22 spin-polarized electrons on Haldane's sphere at 2l = 42 with V₁, V₃, V₅ and V₇ repulsion

N = 22 spin-polarized electrons share the 43 orbitals of one Landau level on a sphere, a finite shell with l = 21. That is one flux quantum above the value 2l = 2 N − 3 of the Moore–Read ν = 1/2 state. With n_m the number of pairs of angular momentum 2l − m (m odd), and Haldane's pseudopotentials V_m as coefficients,
H = n₁ + 0.6 n₃ + 0.4 n₅ + 0.2 n₇.
Bound the ground-state energy E.

Bounds are rounded outwards (lower ones down, upper ones up), and the certificate's constant down. Gaps come from the printed numbers, and the shares of the excess are rounded to sum to 100%.

The 21 numbers n_m ≥ 0 sum to 231. Spread evenly over the pair states they give 44.67, the mean energy of all 1.1×10¹² states. The occupations 1110000000011111111111100000000000111111100 of the L_z orbitals give E ≤ 39.41. An unrestricted determinant (0.9 s) gives E ≤ 39.19. Gaps to the best upper bound are given as shares of the 5.48 gained below that mean.

Minimizing ⟨H⟩ over mean n_m, under conditions that every state obeys, bounds E from below. The rank-k density multipole has the square G_k = 22 + 2 Σ R_k(m) n_m ≥ 0, where the 6j symbol in R_k(m) = 43(−1)^m{21 21 42−m; 21 21 k} makes it a polynomial in x = (42 − m)(43 − m)/924 − 1: R₁ = x, R₂ = (924 x² + x − 308)/615. The 21 holes form h_m = n_m − (1/43) w_m ≥ 0 pairs in a channel of w_m states, so n₁ ≥ 83/43, n₃ ≥ 79/43, n₅ ≥ 75/43 and so on.
The G_k with k ≤ 1 leave the bound at the trivial 0.
With G₁ and G₂ alone, the minimum 8.76 has n₃ ≈ 14.61, n₉ ≈ 160.76 and n₄₁ ≈ 55.63, where R₂ ≈ 0.212, −0.431, 0.994 and G₁ = G₂ = 0. Dually, with rounded multipliers, every V_m ≥ 0.0896 + 0.5874 R₁ + 0.4996 R₂, and Σ R_k n_m ≥ −11, so E ≥ 231·0.0896 − 11·1.0870 ≥ 8.74.
With G₁, …, G₃ alone, the minimum 28.58 has n₁ ≈ 28.58, n₉ ≈ 116.62, n₂₅ ≈ 39.72 and n₂₇ ≈ 46.07, where R₃ ≈ 0.324, −0.300, 0.257, 0.098 and G₁ = G₂ = G₃ = 0. Dually, again with rounded multipliers, every V_m ≥ 0.1828 + 0.4956 R₁ + 0.4965 R₂ + 0.2491 R₃, so E ≥ 231·0.1828 − 11·1.2412 ≥ 28.57.
With G₁, …, G₆ alone, the minimum 28.98 has n₁ ≈ 28.98, n₉ ≈ 114.84, n₂₅ ≈ 76.99, n₂₇ ≈ 4.00 and n₄₁ ≈ 6.20, where R₆ ≈ −0.375, −0.033, −0.016, −0.248, 0.955 and G₁ = G₂ = G₃ = G₆ = 0.
With G₁, …, G₈ alone, the minimum 32.19 has n₁ ≈ 9.34, n₃ ≈ 38.10, n₉ ≈ 76.93, n₁₇ ≈ 15.55, n₁₉ ≈ 40.65, n₂₇ ≈ 7.13, n₂₉ ≈ 39.41 and n₄₁ ≈ 3.88, where R₈ ≈ −0.450, 0.312, −0.112, −0.224, −0.276, 0.242, −0.018, 0.922 and G₁ = G₂ = G₃ = G₄ = G₆ = G₇ = G₈ = 0.
Each row gives the bound, and the multipole that its minimum violates most, both from unrounded n_m.
conditions | E ≥ | gap | worst multipole | time
G_k, k ≤ 1 | 0.00 | 715% | G₂ = −207 | <1 ms
G_k, k ≤ 2 | 8.76 | 555% | G₃ = −191 | 2 ms
G_k, k ≤ 3 | 28.58 | 194% | G₇ = −94 | 2 ms
G_k, k ≤ 4 | 28.58 | 194% | G₇ = −94 | 3 ms
G_k, k ≤ 5 | 28.58 | 194% | G₇ = −94 | 3 ms
G_k, k ≤ 6 | 28.98 | 186% | G₇ = −122 | 4 ms
G_k, k ≤ 8 | 32.19 | 128% | G₁₁ = −45 | 5 ms
G_k, k ≤ 10 | 32.19 | 128% | G₁₁ = −45 | 7 ms
G_k, k ≤ 12 | 32.52 | 122% | G₁₃ = −56 | 9 ms
G_k, k ≤ 16 | 34.14 | 92% | G₁₇ = −50 | 50 ms
G_k, k ≤ 20 | 34.60 | 84% | G₂₉ = −12 | 0.1 s
G_k, k ≤ 28 | 34.65 | 83% | G₂₉ = −3.2 | 0.1 s
G_k, k ≤ 42 | 34.65 | 83% | all ≥ 0 | 0.3 s
all G_k, holes | 34.69 | 82% | all ≥ 0 | 0.4 s

A rounded certificate for the full linear program subtracts
0.2704 G₁ + 0.2463 G₂ + 0.1238 G₃ + 0.009 G₄ + 0.0133 G₆ + 0.0326 G₇ + 0.0437 G₁₁ + 0.0496 G₁₂ + 0.0465 G₁₃ + 0.0061 G₁₄ + 0.0115 G₁₇ + 0.0027 G₁₈ + 0.004 G₂₄ + 0.0019 G₂₆ + 0.003 G₂₈ + 0.004 G₂₉ + 0.0125 h₁₅ + 0.009 h₃₇ + 0.0796 h₃₉ + 0.1458 h₄₁
from H, leaving the constant −19.06338 and pair energies ≥ 0.23257. So E ≥ 231·0.23257 − 19.06338 ≥ 34.66. The best trial state's excess of 4.53 over that sits, by unrounded values, in G₂ (14%), G₁₂ (14%), G₃ (13%), G₁₃ (12%), G₁₁ (12%) and G₇ (8%), with the other 27% in smaller terms. The unrounded certificate, which isn't printed, proves the stronger 34.69.

For cubic O, O†O + OO† has no three-body part, so it constrains the n_m too. Its positivity for O = a†a†a† (T1: 59 blocks up to 7×7, 0.2 s) gives 35.43 (gap 69%). Adding O = a†a†a (T2: 63 blocks up to 21×21, 0.4 s) gives 37.21 (gap 36%). In all, 37.21 ≤ E ≤ 39.19, with the lower bound from the run with T2, whose own certificate isn't printed.

The mean n_m for m ≤ 19 at each optimum, and the structure factor from all the unrounded n_m (uncertified):
m | x | spread evenly | linear program | + T1, T2 | best trial
1 | 0.86 | 21.23 | 7.08 | 12.31 | 16.94
3 | 0.69 | 20.21 | 41.35 | 28.40 | 18.72
5 | 0.52 | 19.19 | 3.75 | 12.52 | 17.61
7 | 0.36 | 18.16 | 6.54 | 14.28 | 19.87
9 | 0.21 | 17.14 | 40.64 | 28.96 | 20.83
11 | 0.07 | 16.12 | 23.58 | 18.78 | 18.76
13 | −0.06 | 15.09 | 11.59 | 14.14 | 15.16
15 | −0.18 | 14.07 | 1.28 | 8.32 | 12.53
17 | −0.30 | 13.05 | 3.45 | 11.20 | 11.57
19 | −0.40 | 12.02 | 24.22 | 13.44 | 11.54
G_k/22 for k = 1, …, 12, linear program: 0, 0, 0, 0, 1.12, 0, 0, 1.24, 3.70, 1.52, 0, 0.
+ T1, T2: 0.01, 0.04, 0.11, 0.38, 0.89, 0.40, 0.41, 0.76, 2.07, 0.92, 0.48, 0.30.
Best trial: 0.04, 0.12, 0.21, 0.58, 1.06, 0.44, 0.50, 0.55, 0.84, 0.61, 0.57, 0.57.

Adding ⟨H⟩ ≤ 39.19 and extremizing each quantity proves that every ground state has 8.59 ≤ ⟨n₁⟩ ≤ 23.09, 8.98 ≤ ⟨n₃⟩ ≤ 33.77, 0.67 ≤ ⟨G₅⟩ ≤ 48.00 and G₁ ≤ 7.98. As L(L + 1) = 462 G₁, its angular momentum is L ≤ 60, out of a possible 231.